Three lower bounds compared for a quartic-plus-sextic potential on the line

(a) A particle on the line has H = −d²/dx² + V with V = 2x⁶ − x⁴/2 (ħ²/2m = 1). E₀ is its lowest energy among odd states. Bound E₀ by a solvable potential, by a factorization and by Temple's inequality.
(b) As in (a), with V = 2x⁶ − 2x⁴.

Bounds are rounded outwards (lower ones down, upper ones up). Gaps, percentages and ratios of misses come from the rounded numbers as printed.

(a) Writing ψ = xf(|x|) makes f a radial function in 3 dimensions, with ∇²f = f″ + 2f′/x and weight x². Below, x stands for |x|.

The harmonic potential V₀ = 4x² has levels eₙ = 2(4n + 3). Since
  V − V₀ + 13/5 = 2x⁶ − x⁴/2 − 4x² + 13/5 = (x² − 1)²(2x² + 1) + (5/2)(x² − 4/5)² ≥ 0
min–max gives E₀ ≥ 6 − 13/5 = 17/5.

For real W(x), integrating ‖f′ + Wf‖² by parts gives H = A†A + U, with A = d/dx + W and U = V + div W − W², where div W = W′ + 2W/x (it is enough to treat f that vanish near x = 0). As A†A ≥ 0, E₀ ≥ inf U, and a number lies under U if the difference can be written with no negative term. With W = bx³ + ax, U = (2 − b²)x⁶ − (2ab + 1/2)x⁴ + (5b − a²)x² + 3a, and inf U is largest near a = 1.54 and b = 0.784. For W = 3x³/4 + 25x/16,
  div W = 15x²/4 + 75/16 and W² = 9x⁶/16 + 75x⁴/32 + 625x²/256
  U = 23x⁶/16 − 91x⁴/32 + 335x²/256 + 75/16
  U − 91/20 = 23x⁶/16 − 91x⁴/32 + 335x²/256 + 11/80 = (23/16)x²(x² − 1)² + (1/32)(x² − 33/16)² + 187/40960 ≥ 0
so E₀ ≥ 91/20 = 4.55.

Let E₁ be the next level in this sector. The harmonic potential V₀ = 9x² has levels eₙ = 3(4n + 3). Since
  V − V₀ + 49/6 = 2x⁶ − x⁴/2 − 9x² + 49/6 = (x² − 4/3)²(2x² + 10/3) + (3/2)(x² − 11/9)² ≥ 0
min–max gives E₁ ≥ 21 − 49/6 = 77/6. If E₁ ≥ ρ, then (H − E₀)(H − ρ) ≥ 0, so a state of mean energy η < ρ and variance σ² gives Temple's bounds η − σ²/(ρ − η) ≤ E₀ ≤ η.

For f = φ = e^(−3x²/2), (H − 9)f = (2x⁶ − x⁴/2 − 9x²)φ. Averaging over the normalized φ², ⟨xⁿ⁺²⟩/⟨xⁿ⟩ = (n + 3)/6, so ⟨x²⟩ = 1/2, ⟨x⁴⟩ = 5/12, ⟨x⁶⟩ = 35/72, ⟨x⁸⟩ = 35/48, ⟨x¹⁰⟩ = 385/288 and ⟨x¹²⟩ = 5005/1728. Then
  (f, (H − 9)f) = ⟨2x⁶ − x⁴/2 − 9x²⟩ = 35/36 − 5/24 − 9/2 = −269/72
  ‖(H − 9)f‖² = ⟨4x¹² − 2x¹⁰ − 143x⁸/4 + 9x⁶ + 81x⁴⟩ = 5005/432 − 385/144 − 5005/192 + 35/8 + 135/4 = 36235/1728
so η = 9 − 269/72 = 379/72 and σ² = 36235/1728 − (269/72)² = 4543/648. Thus E₀ ≥ 379/72 − (4543/648)/(77/6 − 379/72) = 56737/13080 > 4.33.

So 4.55 ≤ E₀ ≤ 5.27, a gap of 15% of the height above the bottom of the well (4.88). Numerically (uncertified) E₀ ≈ 4.874. On the same scale the lower bounds 3.40, 4.55 and 4.33 miss it by 30%, 6.6% and 11%, and the upper by 8.1%. Here the factorization comes 0.544/0.324 ≈ 1.7 times closer than Temple's inequality.

(b) The harmonic potential V₀ = 9x²/4 has levels eₙ = (3/2)(4n + 3). Since
  V − V₀ + 7/3 = 2x⁶ − 2x⁴ − 9x²/4 + 7/3 = 2x²(x² − 1)² + 2(x² − 17/16)² + 29/384 ≥ 0
min–max gives E₀ ≥ 9/2 − 7/3 = 13/6.

With W = kx³ + bx + a, U = (2 − k²)x⁶ − (2bk + 2)x⁴ − 2akx³ + (5k − b²)x² − 2abx + 3b − a² + 2a/x, and inf U is largest near a = 0.268, b = 0.672 and k = 0.974. For W = x³ + 16x/25 + 7/25,
  div W = 5x² + 48/25 + 14/(25x) and W² = x⁶ + 32x⁴/25 + 14x³/25 + 256x²/625 + 224x/625 + 49/625
  U = x⁶ − 82x⁴/25 − 14x³/25 + 2869x²/625 − 224x/625 + 1151/625 + 14/(25x)
  x(U − 73/20) = x⁷ − 82x⁵/25 − 14x⁴/25 + 2869x³/625 − 224x²/625 − 4521x/2500 + 14/25 = (x − 6/5)²[(x − 1/2)²(x³ + 17x²/5 + 419x/100 + 533489/389475) + (303601/692400)(x − 538/1653)²] + 127x⁴/10800 + 6551x³/270000 ≥ 0
so E₀ ≥ 73/20 = 3.65.

The harmonic potential V₀ = 4x² has levels eₙ = 2(4n + 3). Since
  V − V₀ + 9/2 = 2x⁶ − 2x⁴ − 4x² + 9/2 = 2x²(x² − 1)² + 2(x² − 3/2)² ≥ 0
min–max gives E₁ ≥ 14 − 9/2 = 19/2.

For f = φ = e^(−3x²/2), (H − 9)f = (2x⁶ − 2x⁴ − 9x²)φ. Averaging over the normalized φ², ⟨xⁿ⁺²⟩/⟨xⁿ⟩ = (n + 3)/6, so ⟨x²⟩ = 1/2, ⟨x⁴⟩ = 5/12, ⟨x⁶⟩ = 35/72, ⟨x⁸⟩ = 35/48, ⟨x¹⁰⟩ = 385/288 and ⟨x¹²⟩ = 5005/1728. Then
  (f, (H − 9)f) = ⟨2x⁶ − 2x⁴ − 9x²⟩ = 35/36 − 5/6 − 9/2 = −157/36
  ‖(H − 9)f‖² = ⟨4x¹² − 8x¹⁰ − 32x⁸ + 36x⁶ + 81x⁴⟩ = 5005/432 − 385/36 − 70/3 + 35/2 + 135/4 = 12445/432
so η = 9 − 157/36 = 167/36 and σ² = 12445/432 − (157/36)² = 6343/648. Thus E₀ ≥ 167/36 − (6343/648)/(19/2 − 167/36) = 5513/2100 > 2.62.

So 3.65 ≤ E₀ ≤ 4.64, a gap of 24% of the height above the bottom of the well (4.15). Numerically (uncertified) E₀ ≈ 3.851. On the same scale the lower bounds 2.16, 3.65 and 2.62 miss it by 41%, 4.8% and 30%, and the upper by 19%. Here the factorization comes 1.231/0.201 ≈ 6.1 times closer than Temple's inequality.